Spin conditions in density-matrix bounds: 1-azabutadiene (H₂CCHCHNH) with its C1–C2–C3–N dihedral at 90°, (6e, 5o)

The model geometry is planar Cs, with these bond lengths in Å: C1–C2 1.33; C2–C3 1.46; C3–N 1.26; C1–H1 1.08; C1–H2 1.08; C2–H3 1.08; C3–H4 1.09; N–H5 1.02. Angles: C3–C2–C1 123°, N–C3–C2 128°, H3–C2–C1 121°, H1–C1–C2 122°, H2–C1–C2 121°, H4–C3–C2 116°, H5–N–C3 114°. Dihedrals: N–C3–C2–C1 180°, C3–C2–C1–H1 180°, H5–N–C3–C2 0°. From there the two halves turn rigidly about C2–C3, until the dihedral C1–C2–C3–N is 90°. H is the Coulomb Hamiltonian of 6 electrons in the 5 natural orbitals of a CASSCF/6-31G solution, averaged equally over triplet and singlet, with 12 inner orbitals kept full. This finite model is defined by its integrals in double precision, and its lower bounds say nothing about the continuum.

Orbitals (main atomic weights):
1: nonbonding; N 2p 38%, N 2s 35%
2: π(C3–N); N 2p 54%, C3 2p 45%
3: π(C1–C2); C1 2p 50%, C2 2p 48%
4: π*(C1–C2); C1 2p 49%, C2 2p 46%
5: π*(C3–N); C3 2p 53%, N 2p 46%

The determinant Φ with occupations |22110⟩ and unpaired spins up lies at −170.7013 hartree. E is H's lowest triplet eigenvalue, in millihartree (mEh) from there, and −E will be called the correlation energy. How much does each way of imposing the spin tighten the lower bound, and can the bounds order the triplet and the singlet of this H?

Energy bounds are rounded outwards (lower ones down, upper ones up), unless marked ≈. The gaps and percentages that follow come from the printed numbers, and are rounded up where marked ≤.

⟨H⟩ is linear in the one- and two-electron density matrices (the moments), so its minimum under conditions that every state obeys is a lower bound, here certified in interval arithmetic. The minimizing moments are called the optimum. With annihilators a, occupations n = a†a and their total N, ⟨B†B⟩ ≥ 0 for any linear combination B of monomials aa (D), a†a† (Q) or a†a (G). For aaa (T1) or a†aa (T2), the three-electron terms cancel in ⟨B†B + BB†⟩ ≥ 0. T2′ is ⟨B†B + CC†⟩ ≥ 0, where C is of type a†aa and B adds single annihilators to it.

Full CI (45 triplet functions) gives a state Ψ with the leading weights |22110⟩ 0.9527, |20112⟩ 0.0455, |02112⟩ 0.0015 and occupations 1.997, 1.909, 1.000, 1.000, 0.094. Ψ proves E ≤ −37.798 and is numerically exact, so a lower bound's gap to that is its own slack. The lowest singlet (led by |22200⟩ 0.905, |22020⟩ 0.047) is at most −197.515 and the lowest quintet (led by |21111⟩ 1.00) is at most 173.0.

With only ⟨X(N − 6)⟩ = 0, for X = 1 or a†a, every spin is admitted, so the singlet caps the bound at −197.515. ⟨X(S_z − 1)⟩ = 0 admits every S ≥ 1. ⟨S²⟩ = 2 on spin-averaged moments admits mixtures, such as 2/3 singlet and 1/3 quintet (2/3×0 + 1/3×6 = 2). Those trial states give 2/3×(−197.515) + 1/3×173.0 ≈ −74.0, which is below E and caps that bound. One can also fix ⟨S²⟩ together with any S_z of the triplet. In the top component, S_z = 1, which is Ψ's and has 4 ↑ and 2 ↓ electrons, ⟨S₋S₊⟩ = 2 − 1×2 = 0, so ⟨XS₊⟩ = 0 as well.

Lower bounds on E, with gaps over the correlation energy:
imposed | moments | DQG | DQG+T1 | DQG+T1+T2′ | seconds | ⟨S²⟩ at DQG
no spin | 190 | −197.7 (423%) | −197.6 (423%) | −197.6 (423%) | 0.1/0.2/0.5 | 0.00
S², averaged | 190 | −84.4 (123%) | −74.6 (97%) | −74.1 (96%) | 0.06/0.09/0.4 | 2.00
S_z = 1 alone | 465 | −37.800 (≤ 0.0053%) | −37.799 (≤ 0.0027%) | −37.799 (≤ 0.0027%) | 0.2/0.3/1.6 | 2.00
S², S_z = 0 | 465 | −84.4 (123%) | −74.6 (97%) | −74.1 (96%) | 0.2/0.3/1.7 | 2.00
S², S_z = 1, S₊ | 465 | −37.800 (≤ 0.0053%) | −37.799 (≤ 0.0027%) | −37.799 (≤ 0.0027%) | 0.3/0.3/1.5 | 2.00

The top component closes 99.996% of the averaged DQG gap. In a true triplet, the projection theorem gives that component's n↑, n↓ = n/2 ± 1/2 ⟨s·S⟩ for an orbital with occupation n and spin s. At the DQG optima (uncertified):
orbital | n↑, n↓ in Ψ | top component | averaged n | averaged ⟨s·S⟩ | implied n↑, n↓
1 | 0.998, 0.998 | 0.998, 0.998 | 1.997 | 0.002 | 1.000, 0.998
2 | 0.954, 0.954 | 0.954, 0.954 | 1.603 | 0.486 | 1.045, 0.559
3 | 1.000, 0.000 | 1.000, 0.000 | 1.600 | 0.512 | 1.056, 0.544
4 | 1.000, 0.000 | 1.000, 0.000 | 0.400 | 0.513 | 0.457, −0.057
5 | 0.047, 0.047 | 0.047, 0.047 | 0.400 | 0.488 | 0.444, −0.044
No triplet has n₂↑ = 1.045, n₃↑ = 1.056, n₄↓ = −0.057 or n₅↓ = −0.044.

With averaged moments, the DQG optimum violates T1, for example on orbitals 2 [π(C3–N)], 4 [π*(C1–C2)] and 5 [π*(C3–N)]. Take B₁ = a₅↓a₄↑a₂↑ and B₂ = a₅↑a₄↓a₂↑ (braces are anticommutators).
rounded mean of | averaged Ψ | DQG
{B₁†, B₁} = n₂↑n₄↑n₅↓ + (1−n₂↑)(1−n₄↑)(1−n₅↓) = 1 − n₂↑ − n₄↑ − n₅↓ + n₂↑n₄↑ + n₂↑n₅↓ + n₄↑n₅↓ | 0.001 | 0.048
{B₂†, B₂} = n₂↑n₄↓n₅↑ + (1−n₂↑)(1−n₄↓)(1−n₅↑) | 0.001 | 0.030
{B₁†, B₂} = [n₂↑ + (1−n₂↑)]a†₄↑a†₅↓a₅↑a₄↓ = a†₄↑a†₅↓a₅↑a₄↓ | 0.000 | 0.066
In the last column the cross term's size exceeds the Cauchy–Schwarz limit √(0.048×0.030) = 0.038. For B = B₁ − B₂, ⟨B†B + BB†⟩ = 0.048 + 0.030 − 2×0.066 = −0.054, against 0.002 in the averaged Ψ.

With averaged moments, the DQG optimum violates T2, for example on orbitals 2 [π(C3–N)], 3 [π(C1–C2)] and 5 [π*(C3–N)]. Take B₁ = a†₃↓a₅↓a₂↑ and B₂ = a†₃↑a₅↑a₂↑.
rounded mean of | averaged Ψ | DQG
{B₁†, B₁} = n₂↑(1−n₃↓)n₅↓ + (1−n₂↑)n₃↓(1−n₅↓) = n₃↓ − n₂↑n₃↓ + n₂↑n₅↓ − n₃↓n₅↓ | 0.001 | 0.048
{B₂†, B₂} = n₂↑(1−n₃↑)n₅↑ + (1−n₂↑)n₃↑(1−n₅↑) | 0.001 | 0.030
{B₁†, B₂} = −[n₂↑ + (1−n₂↑)]a†₃↑a†₅↓a₅↑a₃↓ = −a†₃↑a†₅↓a₅↑a₃↓ | 0.000 | −0.066
In the last column the cross term's size exceeds the Cauchy–Schwarz limit √(0.048×0.030) = 0.038. For B = B₁ + B₂, ⟨B†B + BB†⟩ = 0.048 + 0.030 − 2×0.066 = −0.054, against 0.002 in the averaged Ψ.

The singlet is bounded with averaged moments and ⟨S²⟩ = 0. With the top component's bounds and the two trial energies, that encloses its height above the triplet.
conditions | singlet ≥ | at least | at most
DQG | −197.631 | −197.631 − (−37.798) = −159.833 | −197.515 − (−37.800) = −159.715
DQG+T1 | −197.565 | −197.565 − (−37.798) = −159.767 | −197.515 − (−37.799) = −159.716
DQG+T1+T2′ | −197.517 | −197.517 − (−37.798) = −159.719 | −197.515 − (−37.799) = −159.716
DQG proves that the singlet is the lower of the two in these orbitals, and the last rung pins the splitting to a width of 0.003, or 0.0019% of the trial energies' difference.